Two-sided bounds on the three lowest ³D° levels of the two-electron ion with Z = 1.5

Two electrons move in continuous space around a fixed nucleus of charge 1.5. In atomic units,
H = p₁²/2 + p₂²/2 − 1.5/r₁ − 1.5/r₂ + 1/r₁₂.
The ³D° sector has L = 2, odd parity and antisymmetry in the positions of 1 and 2. It has no s orbitals, so its continuum starts at E∞ = −0.28125, the 2p energy of the one-electron ion. Enclose its lowest levels E₁ ≤ E₂ ≤ E₃, relative to the binding energies Bₖ = E∞ − Eₖ.

Bounds and the final ranges are rounded outwards (lower ends down, upper ends up). Gaps, shortfalls and percentages come from the printed numbers, unless stated otherwise.

Dropping the repulsion. Removing the positive term 1/r₁₂ lowers every level and leaves the hydrogenic energies −1.125/n₁² − 1.125/n₂², of which those with both particles above 2p lie in the continuum. So E₁ ≥ −0.406250 (2p3d), E₂ ≥ −0.351563 (2p4d), E₃ ≥ −0.326250 (2p5d) and E₄ ≥ −0.312500 (2p6d). These products are antisymmetrized and coupled to L = 2. The radial functions begin 2p ∝ r exp(−0.75r), 3d ∝ r² exp(−0.5r), 4d ∝ r²(1 − 0.125r) exp(−0.375r), 5d ∝ r²(1 − 0.2r + 0.00857r²) exp(−0.3r) and 6d ∝ r²(1 − 0.25r + (1/56)r² − 3.72e-4r³) exp(−0.25r).

Bazley's projection. Part of the repulsion can be put back: summed over the lowest j of these states, Cauchy–Schwarz gives 1/r₁₂ ≥ Σ |m⟩(D⁻¹)ₘₙ⟨n| with Dₘₙ = ⟨m|r₁₂|n⟩. For 2p3d, 2p4d, 2p5d and 2p6d,
D ≈ [7.54, −2.19, −0.857, −0.502; −2.19, 14.4, −4.02, −1.56; −0.857, −4.02, 23.3, −6.26; −0.502, −1.56, −6.26, 34.2],
D⁻¹ ≈ [0.142, 0.0251, 0.0109, 0.00523; 0.0251, 0.0786, 0.0163, 0.00695; 0.0109, 0.0163, 0.0488, 0.00984; 0.00523, 0.00695, 0.00984, 0.0314],
whose diagonal keeps 90%, 88%, 85% and 78% of their mean repulsions 0.157, 0.0891, 0.0576 and 0.0402. Adding such a matrix, unrounded, to the j energies and diagonalizing gives the bounds below, for some of the j tried. States left out keep their energies, and are named in brackets where they set a bound.
j | up to | E₁ ≥ | E₂ ≥ | E₃ ≥ | E₄ ≥
1 | 2p3d | −0.351563 (2p4d) | −0.326250 (2p5d) | −0.312500 (2p6d) | −0.304210 (2p7d)
2 | 2p4d | −0.326250 (2p5d) | −0.312500 (2p6d) | −0.304210 (2p7d) | −0.298829 (2p8d)
3 | 2p5d | −0.312500 (2p6d) | −0.304210 (2p7d) | −0.298829 (2p8d) | −0.296735
4 | 2p6d | −0.304210 (2p7d) | −0.298829 (2p8d) | −0.296780 | −0.295139 (2p9d)
5 | 2p7d | −0.298829 (2p8d) | −0.296780 | −0.295139 (2p9d) | −0.292500 (2p10d)
11 | 2p13d | −0.296780 | −0.289688 | −0.286990 (2p14d) | −0.286556
12 | 2p14d | −0.296780 | −0.289688 | −0.286556 | −0.286250 (2p15d)
13 | 2p15d | −0.296780 | −0.289688 | −0.286556 | −0.285645 (2p16d)
14 | 2p16d | −0.296780 | −0.289688 | −0.286556 | −0.285143 (2p17d)
15 | 2p17d | −0.296780 | −0.289688 | −0.286556 | −0.284895
21 | 2p23d | −0.296780 | −0.289688 | −0.286556 | −0.284895

Temple and Lehmann. Take the bound on E₄, rounded down, as ρ = −0.2849. No level lies between E₃ and ρ, so (H − E₃)(H + 0.2849) ≥ 0. Any ψ with ⟨H⟩ < −0.2849 and variance σ² then gives E₃ ≥ ⟨H⟩ − σ²/(−0.2849 − ⟨H⟩). Temple's bound uses the third Rayleigh–Ritz function, and Lehmann's the function that maximizes the right-hand side, among
ψ = [Aw₂P(Ω) + Aw₁P(Ω − 2)] exp(−0.75r₁ − 0.077r₂) + Aw₂P(Ω − 2) exp(−0.87r₁ − 0.87r₂) − (1 ↔ 2),
where wⱼ = xⱼ + iyⱼ, A = w₁z₂ − z₁w₂, and each P(n) is any polynomial of degree n in r₁, r₂, r₁₂ (absent for n < 0). For φ = Aw₂ exp(−0.75r₁ − 0.077r₂), with θᵢ the angle at particle i,
Hφ/φ ≈ −0.28421 − 1.269/r₂ + 1/r₁₂,
[H, r₁₂]φ/φ ≈ −5/r₁₂ + 0.75 cos θ₁ + 0.077 cos θ₂ + w₁/(w₂r₁₂),
so a factor 1 + 0.25r₁₂ cancels φ's pole at r₁₂ = 0. The table gives the Ritz upper bound, that function's variance, the two lower bounds, and the gap from Lehmann to Ritz.
Ω | terms | Ritz | σ² | Temple | Lehmann | gap/B₃ | seconds
1 | 4 | −0.1016 | 0.00724 | – | – | – | 0.02
2 | 12 | −0.285809 | 4.15e-6 | −0.2904 | −0.2871 | 0.25 | 0.07
3 | 28 | −0.286204 | 9.67e-6 | −0.2937 | −0.28664 | 0.084 | 0.1
4 | 55 | −0.286381 | 1.17e-5 | −0.2943 | −0.28658 | 0.038 | 0.3
5 | 96 | −0.286444 | 6.60e-6 | −0.2908 | −0.28656 | 0.022 | 0.6
6 | 154 | −0.286461 | 2.23e-6 | −0.2879 | −0.286546 | 0.016 | 2
7 | 232 | −0.286464 | 5.65e-7 | −0.28683 | −0.286522 | 0.011 | 4
Up to Ω = 1 the Ritz value exceeds −0.2849, so no lower bound is given. Interval arithmetic certifies −0.286522 ≤ E₃ ≤ −0.286464, and the upper bound gives the scale B₃ ≈ 0.005214.

A certificate of 10 terms:
ψ = (r₂ + 0.1r₁₂ − 0.059r₂² + 0.0051r₁r₂ − 0.005r₂r₁₂ − 0.0051r₁r₁₂ + 0.00075r₂³ − 0.00012r₁r₂² + 0.000053r₂²r₁₂ + 0.00012r₁r₂r₁₂) Aw₂ exp(−0.75r₁ − 0.077r₂) − (1 ↔ 2)
has ⟨H⟩ ≈ −0.285502 and σ² ≈ 6.855e-7. Subtracting 6.855e-7/0.000602 gives E₃ ≥ −0.28665, which is 0.036 B₃ short of the upper bound. Refitting without each term in turn, with unrounded coefficients, multiplies the shortfall by 3.0, 1.1, 4.5, 1.0, 1.2, 1.0, 6.8, 1.0, 1.2, 1.0. With so few terms the bound is still weaker than Bazley's −0.286556.

Lehmann's bound on E₃ at Ω = 5, with other proved values of ρ, each rounded down, and its shortfall from the upper bound −0.286464:
level that ρ bounds, and how | ρ | E₃ ≥ | shortfall/B₃
E₄, Bazley, j = 12 | −0.28625 | −0.2891 | 0.51
E₄, as above | −0.2849 | −0.28656 | 0.018
Lehmann's method can also skip a level. Bazley gives E₅ ≥ −0.28391, and if (H − E)(H + 0.28391) is negative on a two-dimensional space, then two levels lie in between, so E₃ > E. At Ω = 5 that gives E₃ ≥ −0.28655, and cuts the shortfall from 0.018 to 0.016 B₃.
Taking E∞ for ρ, as if no level lay between, would return −0.2839, which exceeds the upper bound and is false.

Level 2. The lower bound on E₃, rounded down, now serves as ρ = −0.28653, with
ψ = [Aw₂P(Ω) + Aw₁P(Ω − 2)] exp(−0.75r₁ − 0.21r₂) + Aw₂P(Ω − 2) exp(−0.87r₁ − 0.87r₂) − (1 ↔ 2). Its first term has Hφ/φ ≈ −0.3033 − 0.87/r₂ + 1/r₁₂.
Ω | terms | Ritz | σ² | Temple | Lehmann | gap/B₂ | seconds
1 | 4 | −0.2831 | 4.33e-4 | – | – | – | 0.03
2 | 12 | −0.28826 | 5.28e-5 | −0.319 | −0.2963 | 0.97 | 0.07
3 | 28 | −0.28925 | 1.77e-5 | −0.2958 | −0.2905 | 0.15 | 0.2
4 | 55 | −0.28945 | 4.12e-6 | −0.2909 | −0.28958 | 0.016 | 0.3
5 | 96 | −0.2894928 | 8.22e-7 | −0.28978 | −0.289505 | 0.0015 | 0.7
6 | 154 | −0.2894977 | 1.15e-7 | −0.289537 | −0.2894990 | 1.6e-4 | 2
7 | 232 | −0.28949829 | 1.34e-8 | −0.2895029 | −0.28949843 | 1.7e-5 | 7
Up to Ω = 1 the Ritz value exceeds −0.28653, so no lower bound is given. So −0.28949843 ≤ E₂ ≤ −0.28949829, and the upper bound gives the scale B₂ ≈ 0.008248.

A certificate of 9 terms:
ψ = (1 − 0.15r₂ + 0.062r₁₂ + 0.017r₂² − 0.0022r₁r₂ − 0.0033r₂r₁₂ + 0.002r₁r₁₂ − 0.00056r₂³ + 0.0000087r₁r₂²) Aw₂ exp(−0.75r₁ − 0.21r₂) − (1 ↔ 2)
has ⟨H⟩ ≈ −0.28919 and σ² ≈ 9.74e-6. Subtracting 9.74e-6/0.00266 gives E₂ ≥ −0.2929, which is 0.41 B₂ short of the upper bound. Refitted without each term in turn, the shortfall grows by factors of 1.5, 1.4, 1.6, 1.7, 1.1, 1.6, 1.1, 2.2, 1.0. With so few terms the bound is still weaker than Bazley's −0.289688.

What mattered for E₂. With the space at Ω = 5 restricted in one way at a time, the unrounded bounds lie this far from the unrounded Ritz value at Ω = 7, in units of B₂:
restriction | terms | Ritz above | Lehmann below
full space | 96 | 6.6e-4 | 7.3e-4
without exp(−0.87r₁ − 0.87r₂) | 76 | 0.0015 | 0.0092
no r₁₂ in P | 41 | 0.016 | 0.20
even powers of r₁₂ in P | 60 | 0.0013 | 0.090
P linear in r₁₂ | 68 | 6.6e-4 | 0.0013
P quadratic in r₁₂ | 84 | 6.6e-4 | 7.4e-4
only the factor Aw₂ | 76 | 6.7e-4 | 0.0013
exact cusps for each factor and exponential | 69 | 0.0017 | 0.0051

Level 1. The lower bound on E₂, rounded down, now serves as ρ = −0.2895, with
ψ = [Aw₂P(Ω) + Aw₁P(Ω − 2)] exp(−0.75r₁ − 0.28r₂) + Aw₂P(Ω − 2) exp(−0.87r₁ − 0.87r₂) − (1 ↔ 2). Its first term has Hφ/φ ≈ −0.32045 − 0.66/r₂ + 1/r₁₂.
Ω | terms | Ritz | σ² | Temple | Lehmann | gap/B₁ | seconds
0 | 1 | −0.29119 | 5.31e-4 | −0.61 | −0.61 | 21 | 0.03
1 | 4 | −0.29545 | 4.84e-5 | −0.3036 | −0.3031 | 0.51 | 0.04
2 | 12 | −0.29613 | 1.33e-5 | −0.2982 | −0.29684 | 0.047 | 0.1
3 | 28 | −0.296245 | 1.80e-6 | −0.29652 | −0.296298 | 0.0035 | 0.2
4 | 55 | −0.2962563 | 2.34e-7 | −0.296291 | −0.2962599 | 2.4e-4 | 0.3
5 | 96 | −0.29625725 | 2.07e-8 | −0.2962604 | −0.29625762 | 2.5e-5 | 0.9
6 | 154 | −0.296257321 | 1.65e-9 | −0.29625757 | −0.296257357 | 2.4e-6 | 3
7 | 232 | −0.2962573249 | 1.14e-10 | −0.296257342 | −0.2962573278 | 1.9e-7 | 6
At Ω = 2, by the unrounded values, Lehmann gives up about 9.0e-5 in ⟨H⟩ to cut σ² from 1.33e-5 to 5.17e-6. So −0.2962573278 ≤ E₁ ≤ −0.2962573249, and the upper bound gives the scale B₁ ≈ 0.01501.

A certificate of 8 terms:
ψ = (1 + 0.11r₂ + 0.13r₁₂ − 0.019r₁r₂ − 0.0045r₂r₁₂ + 0.019r₁r₁₂ + 0.00068r₂³) Aw₂ exp(−0.75r₁ − 0.28r₂) + (0.71r₁₂) Aw₂ exp(−0.87r₁ − 0.87r₂) − (1 ↔ 2)
has ⟨H⟩ ≈ −0.296204 and σ² ≈ 2.54e-6. Subtracting 2.54e-6/0.006704 gives E₁ ≥ −0.29659, which is 0.022 B₁ short of the upper bound. Refitted without each term in turn, the shortfall grows by factors of 4.2, 2.2, 4.1, 5.7, 1.7, 5.7, 7.4, 1.9.

Uncertified moments of three trial functions for E₁, where a cusp is the mean logarithmic slope of ψ/A at contact:
function | Ritz, Ω = 2 | Lehmann, Ω = 2 | Ritz, Ω = 7
⟨r₁⟩ = ⟨r₂⟩ | 10.73 | 10.30 | 11.23
⟨r₁₂⟩ | 18.54 | 17.70 | 19.53
⟨1/r₁₂⟩ | 0.06205 | 0.06453 | 0.06007
cusp in r₁ (Kato's value: −0.75) | −0.7491 | −0.7491 | −0.7500

Bazley's slack. At j = 21, with an eigenvector of about 0.769 2p4d − 0.472 2p3d − 0.424 2p5d + 0.083 2p6d + …, the bound E₁ ≥ −0.296780 falls short of the best upper bound by 0.035 B₁. By the unrounded bounds, adding the single state 3p3d recovers 0.018% of the shortfall, 3p4d 3.0%, 3d4p 7.4%, 3d4f 49%, 4p4d 0.26% and 4d4f 6.2%. These gains needn't add, and these states together recover 65%.

What follows. Far out, the outer electron feels −0.5/r, so B = 0.125/ν² defines an effective quantum number ν. One unit of energy is about 27.211 eV, and the approximate values come from the lower ends. The last 3 columns show how far each lower bound falls short of the best upper one, divided by that level's scale.
k | Bₖ | ≈ Bₖ in eV | ν | no repulsion | Bazley | Lehmann
1 | 0.0150073249 to 0.0150073278 | 0.408 | 2.886 to 2.887 | 7.3 | 0.035 | 1.9e-7
2 | 0.00824829 to 0.00824843 | 0.224 | 3.892 to 3.893 | 7.5 | 0.023 | 1.7e-5
3 | 0.005214 to 0.005272 | 0.142 | 4.86 to 4.90 | 7.6 | 0.018 | 0.011